Weighted clusters for the spin-1/2 XY model on the line graph of the hyperhoneycomb lattice, J = (1, 0.6), Δ = 0

Spins 1/2 sit on the infinite line graph of the hyperhoneycomb lattice (a site on each of its bonds, with two sites joined if those bonds meet). Its 3D cell has six sites (A1 to A4, B1, B2), and B2(0,−1,0) is B2 shifted by (0,−1,0) cells. Each cell's twelve bonds form two symmetry classes:
class 1, J₁ = 1: A1–B1, A1–B2, A2–B1, A2–B2(0,−1,0), A3–B1, A3–B2(1,0,−1), A4–B1, A4–B2(0,0,−1) (making a connected net)
class 2, J₂ = 0.6: A1–A2, A1–A2(0,1,0), A3–A4, A3–A4(1,0,0) (making chains)
H = Σ J (SˣᵢSˣⱼ + SʸᵢSʸⱼ + Δ SᶻᵢSᶻⱼ) counts each bond once, with Δ = 0 and ħ = 1. Bound the ground-state energy per site, e.

Bounds are rounded outwards (lower ones down, upper ones up). Gaps and percentages come from the printed numbers.

Let t₁, t₂ be the means of ⟨SˣSˣ + SʸSʸ⟩ over each class and z₁, z₂ those of ⟨SᶻSᶻ⟩ over each class. Then e = (4/3)t₁ + 0.4 t₂. One bond splits by its total Sᶻ, with levels −0.5, 0.5, 0 in class 1; −0.3, 0.3, 0 in class 2. Term by term, e ≥ −(4/3) × 0.5 − (2/3) × 0.3 > −0.8667.

Any state bounds e from above. These repeat a unit along the given cell vectors, perhaps with commuting or disjoint gates on top, so that interval arithmetic can evaluate them on the infinite lattice.
optimized unit | repeated by | e ≤
six unentangled spins | (1,0,0) (0,1,0) (0,0,1) | −0.2388
six spins with 12 commuting gates exp(−iθSᶻSᶻ), one a bond, in local axes | (1,0,0) (0,1,0) (0,0,1) | −0.2838
two 12-site clusters | (1,1,−2) (1,0,0) (0,2,0) | −0.2732
one 12-site cluster joined by three 4-site gates | (1,1,0) (1,0,−1) (1,−1,0) | −0.2900

For Anderson's cluster bound, spread one cell's total couplings, 8 for t₁, 2.4 for t₂, 0 for z₁ and 0 for z₂, over the matching terms in a cluster, to make an operator W. Averaged over its symmetry copies, ⟨W⟩ = 6e in the ground state, so e ≥ λ/6 for its lowest eigenvalue λ. The weights can be tuned, and other terms added with weights that cancel over equivalent places, since neither changes that average. These are six of 50 clusters tried with tuned weights, each the best trade-off of bound and simplicity in its size range, except IV, picked as a weaker contrast:
I, B1 with its four neighbours: B1, A1, A2, A3, A4
II, a triangle with four of its six neighbours: A1, A2, B1, A3, A4, B2, B2(0,−1,0)
III, A1 with its four neighbours and four further sites: A1, B1, B2, A2, A2(0,1,0), A3, A4, A4(0,0,1), A3(−1,0,1)
IV, B1 with its four neighbours and four further sites: B1, A1, A2, A3, A4, B2, B2(0,−1,0), B2(0,0,−1), B2(1,0,−1)
V, A1 with its four neighbours and six further sites: A1, B1, B2, A2, A2(0,1,0), B1(0,1,0), B2(0,−1,0), A3, A4, A4(0,0,1), A3(−1,0,1)
VI, A1 with its four neighbours and eight further sites: A1, B1, B2, A2, A2(0,1,0), B1(0,1,0), B2(0,−1,0), A1(0,1,0), A1(0,−1,0), A3, A4, A4(0,0,1), A3(−1,0,1)

The table has certified lower bounds on e, with the number of free weights in brackets. The gap is from a row's best bound to the best trial state's energy, relative to that energy's magnitude, 0.2900.
cluster | sites | bonds by class | equal weights | tuned weights | added pair terms | added four-site terms | gap | seconds
I | 5 | 4+2 | −0.3037 | none free | none free | none free | 4.7% | <0.1
II | 7 | 6+2 | −0.3862 | −0.3025 (6) | none free | −0.3025 (14) | 4.3% | 0.4
III | 9 | 8+4 | −0.3016 | −0.2995 (6) | −0.2993 (8) | −0.2987 (27) | 3.0% | 1
IV | 9 | 8+2 | −0.4314 | −0.3018 (2) | none free | none free | 4.1% | 0.6
V | 11 | 10+4 | −0.3520 | −0.2994 (8) | −0.2989 (16) | not run | 3.1% | 2
VI | 13 | 12+6 | −0.3242 | −0.2992 (12) | −0.2985 (28) | not run | 2.9% | 13
On VI, tuned weights close 73% of the gap from −0.3242 and added pair terms 2.0%.

Number the sites of III from 1 to 9. Each row's terms share its weight evenly.
for | terms | equal weight | mean in a ground state of that W | tuned weight
t₁ | 1–2, 1–3 | 2 | −0.262 | 2.8
t₁ | 2–4, 3–5 | 2 | −0.288 | 1.66
t₁ | 2–6, 2–7, 3–8, 3–9 | 4 | −0.303 | 3.54
t₂ | 1–4, 1–5 | 1.2 | 0.188 | 1.26
t₂ | 6–7, 8–9 | 1.2 | 0.232 | 1.14
z₁ | 1–2, 1–3 | 0 | −0.056 | −0.68
z₁ | 2–4, 3–5 | 0 | −0.053 | 0.42
z₁ | 2–6, 2–7, 3–8, 3–9 | 0 | −0.070 | 0.26
z₂ | 1–4, 1–5 | 0 | 0.016 | −0.05
z₂ | 6–7, 8–9 | 0 | 0.018 | 0.05
Equal weights let t₁ be −0.303 on 2–6 but −0.262 on the equivalent 1–2. Tuning gives these two terms the weights 0.89 and 1.4, and both means become −0.282 in a mixture of the tuned W's lowest states. For total Sᶻ = 1/2, 3/2, 5/2, 7/2, 9/2, W's lowest levels are −1.7969, −1.7835, −1.7223, −1.0260, 0.0000. With these rounded weights, interval Cholesky factorization proves W ≥ −1.7969, so e ≥ −0.2995.

That optimum still tells apart operators that the lattice makes equivalent. Added terms equalize the set below, the best of up to four tried, using one of the two further free weights.
added terms | mean beforehand | weight
SˣSˣ + SʸSʸ on 1–6, 1–7, 1–8, 1–9 | 0.252 | −0.26
SˣSˣ + SʸSʸ on 4–6, 4–7, 5–8, 5–9 | 0.265 | 0.26
The ten earlier weights are now 2.53, 2.16, 3.31, 1.34, 1.06, −0.13, −0.31, 0.44, −0.05, 0.05. With this rounding, W ≥ −1.7955, so e ≥ −0.2993, a gain of 0.0002.

The best lower bound is the table's entry for VI with added pair terms, whose certificate isn't printed. So −0.2985 ≤ e ≤ −0.2900, which is 0.0512 to 0.0597 below the unentangled state's −0.2388. Diagonalizing 12 sites with periods (1,1,0) (1,0,−1) (1,−1,0) gives an uncertified −0.2999, which the lower bound rules out for the infinite lattice.
uncertified mean | optimum of cluster VI | best trial state | difference × coefficient in e
t₁ | −0.2779 | −0.2722 | 0.0076
t₂ | 0.1800 | 0.1823 | 0.0009
z₁ | −0.0644 | −0.0663 | 0.0000
z₂ | 0.0204 | 0.0348 | 0.0000
The last column adds up to 0.0085, which is cluster VI's gap.

Retuning cluster V, without added terms, at other values of Δ gives these bounds, beside its uncertified means:
Δ | e ≥ | t₁ | t₂ | z₁ | z₂
−0.6 | −0.2677 | −0.25 | 0.15 | −0.02 | 0.08
−0.4 | −0.2745 | −0.27 | 0.17 | −0.05 | 0.05
−0.2 | −0.2854 | −0.28 | 0.18 | −0.06 | 0.04
0.2 | −0.3163 | −0.27 | 0.16 | −0.07 | −0.01
0.4 | −0.3389 | −0.19 | −0.07 | −0.08 | −0.07
0.8 | −0.3916 | −0.19 | −0.09 | −0.08 | −0.06
Used as a trial state at another Δ, the original ground state has energy e + ((4/3)z₁ + 0.4 z₂)(Δ), which can't be below that row's bound. Since e ≤ −0.2900, Δ = 0.4 gives (4/3)z₁ + 0.4 z₂ ≥ (−0.3389 + 0.2900)/0.4 ≥ −0.123 and Δ = −0.4 gives (4/3)z₁ + 0.4 z₂ ≤ (−0.2745 + 0.2900)/(−0.4) ≤ −0.038.